Zero-range trimers of two identical ¹⁷⁴Yb bosons and one ⁴¹K atom

Two identical ¹⁷⁴Yb bosons and one ⁴¹K atom are at rest in the continuum, with orbital angular momentum L = 0. Units are such that ħ²/2m = 41/174 and 1. The ¹⁷⁴Yb–⁴¹K and ¹⁷⁴Yb–¹⁷⁴Yb pairs have zero-range s-wave forces, which act only while the third particle's wave number q is below Λ = 1. The scattering length is a₁ = −20, −100, −1000, ∞, 1000, 200 or 20 for the first, with a₂ = 30. Enclose the trimers' energies E = −B.

Bounds and ranges are rounded outwards (lower ends down, upper ends up), with λ and each entry of Schur's maximum rounded up. Percentage excesses come from the printed bounds.

Counting levels. Below the dimer threshold, the number of levels under −B equals the number of eigenvalues above 1 of the Skorniakov–Ter-Martirosian kernel K(q, q′) on 0 < q < Λ (Birman–Schwinger). With k = ħ²/2m, a pair ij and its spectator l have kinetic energy κp² + νq², where κ = kᵢ + kⱼ and ν = kₗ + kᵢkⱼ/κ, and d(q) is the pair's inverse scattering amplitude. Passing a particle k from a pair κ to a pair κ′ contributes w/(π sin φ) times the Legendre function Q₀(z) = artanh(1/z), where sin φ = k/√(κκ′) and w counts the exchanges:
¹⁷⁴Yb–⁴¹K has κ = 215/174 and ν ≈ 0.4263, so d₁(q) = √(0.3450q² + 0.8093B) − 1/a₁;
¹⁷⁴Yb–¹⁷⁴Yb has κ = 41/87 and ν ≈ 1.118, so d₂(q) = √((389/164)q² + (87/41)B) − 1/a₂;
w = 1 and sin φ ≈ 0.8093 give K₁₁ ≈ 0.3933 Q₀[((215/174)q² + (215/174)q′² + B)/(2qq′)]/√(d₁(q) d₁(q′));
w = √2 and sin φ ≈ 0.3088 give K₁₂ ≈ 1.458 Q₀[((41/87)q² + (215/174)q′² + B)/((41/87)qq′)]/√(d₁(q) d₂(q′)).
K is symmetric, and its other blocks vanish. These decimals are rounded, and everything is calculated from the unrounded κ, ν and sin φ.

Scale invariance. At B = 1/a = 0 and without the cut-off, each block multiplies q^(is − 1/2) by 2w sinh(φs)/[s sin 2φ cosh(πs/2)], with q measured in units of √κ. At s = 0 these form the matrix [1.9836, 1.5116; 1.5116, 0], whose top eigenvalue is at most λ = 2.8. It falls to 1 at s₀ ∈ [1.15653, 1.15654], so when every a is infinite there is an Efimov tower, with energy ratios tending to exp(2π/s₀) ≈ 228.8. Since Q₀ is positive and falls as B grows, Schur's test rules out levels below −B if d(q) ≥ λq√(ν/κ) for all q < Λ. Take a₁ = ∞, where the threshold is at B ≈ 0.0005236. The worst q is Λ, so B ≤ max of κ(λΛ√(ν/κ) + 1/a)² − νΛ², that is of 2.92 and 7.79.

Sharper tests. A trace of K² or K⁴ below 1 also excludes levels. For two-sided bounds, K is interpolated at n Gauss points on each of about 7 panels (more at shallower depths). Analyticity bounds the error in the Hilbert–Schmidt norm by a δ ∝ 3⁻ⁿ, and no eigenvalue moves by more. For the lowest level:
test | B ≥ | B ≤ | its excess over the best lower bound | time
Schur's test | – | 7.79 | 16946% | <0.01 s
tr K² < 1 | – | 0.0547 | 20% | 0.08 s
tr K⁴ < 1 | – | 0.046027 | 0.72% | 0.08 s
n = 7, δ ≈ 0.057 | 0.035 | 0.059 | 29% | 0.08 s
n = 10, δ ≈ 0.0021 | 0.0452 | 0.0462 | 1.1% | 0.09 s
n = 14, δ ≈ 2.6×10⁻⁵ | 0.045694 | 0.045706 | 0.013% | 0.1 s
n = 19, δ ≈ 1.1×10⁻⁷ | 0.04570007 | 0.04570020 | 0.00028% | 0.2 s
At that level K's largest eigenvalues in size are about 1.000, −0.294, 0.181, 0.039 and −0.037; all but the 1 are slack in the traces. The leading eigenvector is 77% ¹⁷⁴Yb–⁴¹K and 23% ¹⁷⁴Yb–¹⁷⁴Yb. As the depth below threshold shrinks, the three highest eigenvalues rise (uncertified; the trace runs over all, unrounded):
depth | first | second | third | tr K²
5 | 0.0275 | 0.00010 | 8.7×10⁻⁷ | 0.0008138
0.5 | 0.3027 | 0.0155 | 0.00132 | 0.09959
0.05 | 0.9697 | 0.1691 | 0.0361 | 1.052
0.005 | 1.560 | 0.4877 | 0.1548 | 2.938
0.0005 | 1.923 | 0.7967 | 0.3070 | 4.900
5×10⁻⁶ | 2.128 | 0.9966 | 0.4092 | 6.492
5×10⁻⁸ | 2.147 | 1.015 | 0.4173 | 6.671

The spectrum, with n = 19 (14 for the last column) and up to five levels. Depths are measured from the threshold.
a₁ | threshold B | depths of the levels | any other is shallower than
−20 | 0.0005236 | [0.02974, 0.02975] | 5×10⁻⁸
−100 | 0.0005236 | [0.04181, 0.04182] | 5×10⁻⁸
−1000 | 0.0005236 | [0.04483, 0.04484]; [3.575×10⁻⁷, 3.579×10⁻⁷] | 5×10⁻⁸
∞ | 0.0005236 | [0.04517, 0.04518]; [3.470×10⁻⁶, 3.472×10⁻⁶] | 5×10⁻⁸
1000 | 0.0005236 | [0.04552, 0.04553]; [9.697×10⁻⁶, 9.699×10⁻⁶] | 5×10⁻⁸
200 | 0.0005236 | [0.04691, 0.04692]; [6.384×10⁻⁵, 6.386×10⁻⁵] | 5×10⁻⁸
20 | 0.003089 | [0.06161, 0.06162]; [0.0006969, 0.0006970] | 3×10⁻⁷